Bounds on the torsion barrier of HNSH

HNSH is a chain H–N–S–H′ with dihedral angle τ (0° is cis), with z pointing from N to S and H in the yz plane on the +y side. The geometries, and the symmetries whose lowest states are wanted, are (each labelled in its own group):
τ | N–H | N–S | S–H′ | ∠HNS | ∠H′SN | state | configuration
0° | 1.03 Å | 1.65 Å | 1.37 Å | 110° | 106° | ²A″ in Cs | 8a′² 9a′² 10a′² 2a″² 3a″¹
90° | 1.04 Å | 1.76 Å | 1.36 Å | 104° | 95° | ²A in C₁ | 9a² 10a² 11a² 12a² 13a¹
180° | 1.03 Å | 1.66 Å | 1.36 Å | 103° | 97° | ²A″ in Cs | 8a′² 9a′² 2a″² 10a′² 3a″¹

At each geometry Ĥ is the Coulomb Hamiltonian of 9 electrons (16 more are frozen) in 8 orbitals: the highest occupied orbitals of restricted Hartree–Fock in cc-pVTZ, and the virtual combinations that complete the STO-3G space by largest overlap. Its rounded integrals define a finite-basis problem, not the continuum one. Bound the energy differences, in mEh, from k Lanczos steps on each Hartree–Fock (HF) determinant. Bounds are rounded outwards. Widths are taken from the printed bounds; other table entries, intermediate steps and diagnostics use unrounded values.

As exceptions, Ritz differences, bounds on differences and percentages based on them come from bounds that are already rounded. The percentage after “at least” is rounded down.

Count each spectrum from its own HF energy (−453.123 Eh at 180°), so that the first Lanczos element is a₁ = 0. Later diagonal elements are a_k, and off-diagonal ones b_k. β is the second level rounded down, proved by an untimed Cholesky factorization of the whole matrix with its lowest state lifted. Percentages are the largest uncertified weights of excitations.
τ | HF energy | states | second level | β | largest part of b₁² | b₁ | a₂ | b₂
0° | 3.12545 | 1148 | 87% 2a″ → 3a″ | 171 | 11% 9a′² → 12a′² | 243.14 | 1471.78 | 473.61
90° | 19.68108 | 2352 | 64% 12a → 13a | 25 | 16% 9a² → 16a² | 230.22 | 1386.80 | 421.89
180° | 0 | 1148 | 85% 2a″ → 3a″ | 169 | 16% 8a′² → 13a′² | 239.64 | 1437.10 | 456.35

The lowest Ritz value U is an upper bound, and Temple's U − σ²/(β − U) a lower one. Lehmann's, the best from the same moments, is the lowest level after adding the diagonal element that makes β an eigenvalue. Take k = 2. At 180°, U = 1437.10/2 − √(1437.10²/4 + 239.64²) ≈ −38.91, with the residual σ = 456.35×38.91/√(239.64² + 38.91²) = 73.14, so Temple gives −38.91 − 73.14²/207.91 ≈ −64.7. Lehmann's extra element is 169 + 456.35²/(1437.10 − 169 + 239.64²/169) = 298.5, which gives −62.3. At 90°, U = 1386.80/2 − √(1386.80²/4 + 230.22²) ≈ −37.22, with the residual σ = 421.89×37.22/√(230.22² + 37.22²) = 67.33, so Temple gives −37.22 − 67.33²/62.22 ≈ −110.1. Lehmann's extra element is 25 + 421.89²/(1386.80 − 25 + 230.22²/25) = 76.1, which gives −104.7.

To enclose the difference between 90° and 180° (uncertified, 23.05), start from that of the HF energies, add a bound on the first one's correlation energy, and subtract the opposite bound on the second's. The correlation energies shown use Lehmann's bound:
k | ms | correlation, 180° | correlation, 90° | Ritz difference (no bound) | Temple | Lehmann | width/difference
1 | 9 | [−339.8, 0] | [−2120.2, 0] | 19.7 | [−2100.6, 359.5] | [−2100.6, 359.5] | 110
2 | 17 | [−62.3, −38.9] | [−104.7, −37.2] | 21.4 | [−51.6, 47.2] | [−46.2, 44.8] | 3.9
3 | 25 | [−47.2, −41.9] | [−53.1, −39.8] | 21.78 | [4.8, 29.0] | [8.4, 27.1] | 0.81
4 | 32 | [−45.0, −42.9] | [−44.3, −40.4] | 22.18 | [16.5, 26.0] | [18.2, 24.3] | 0.26
6 | 48 | [−44.33, −43.92] | [−41.43, −40.81] | 22.79 | [21.73, 24.31] | [22.17, 23.21] | 0.045
8 | 65 | [−44.258, −44.184] | [−40.98, −40.86] | 23.01 | [22.785, 23.410] | [22.885, 23.080] | 0.0085
10 | 83 | [−44.252, −44.244] | [−40.902, −40.873] | 23.05 | [22.991, 23.091] | [23.023, 23.061] | 0.0016

Against the uncertified −44.25 and −40.88, the printed upper bounds at k = 4 are off by 1.35 and 0.48, which cancel to 0.87 in their difference. In the enclosure they add, along with Lehmann's 0.75 and 3.42, to 6 before its own rounding. The first row to prove that 90° lies above 180° is k = 3. Correlation within this space raises the difference by at least 16%.

τ | largest weights (uncertified) | correlation, k = 10 | above 180° | kJ/mol | CCSD(T), kJ/mol
0° | 96% ROHF | [−44.470, −44.461] | [2.899, 2.917] | [7.61, 7.66] | 8.8
90° | 96% ROHF | [−40.902, −40.873] | [23.023, 23.061] | [60.44, 60.55] | 80.1
180° | 96% ROHF | [−44.252, −44.244] | 0 | 0 | 0

No other symmetry of the same spin in this space falls below these bounds. So in this model any path from 180° through the 90° geometry climbs at least 60.44 kJ/mol; other paths are not bounded. The last column, uncertified, correlates the valence electrons in all of cc-pVTZ. It puts 90° 32% above the middle of its interval, an effect of the small space that the bounds do not cover.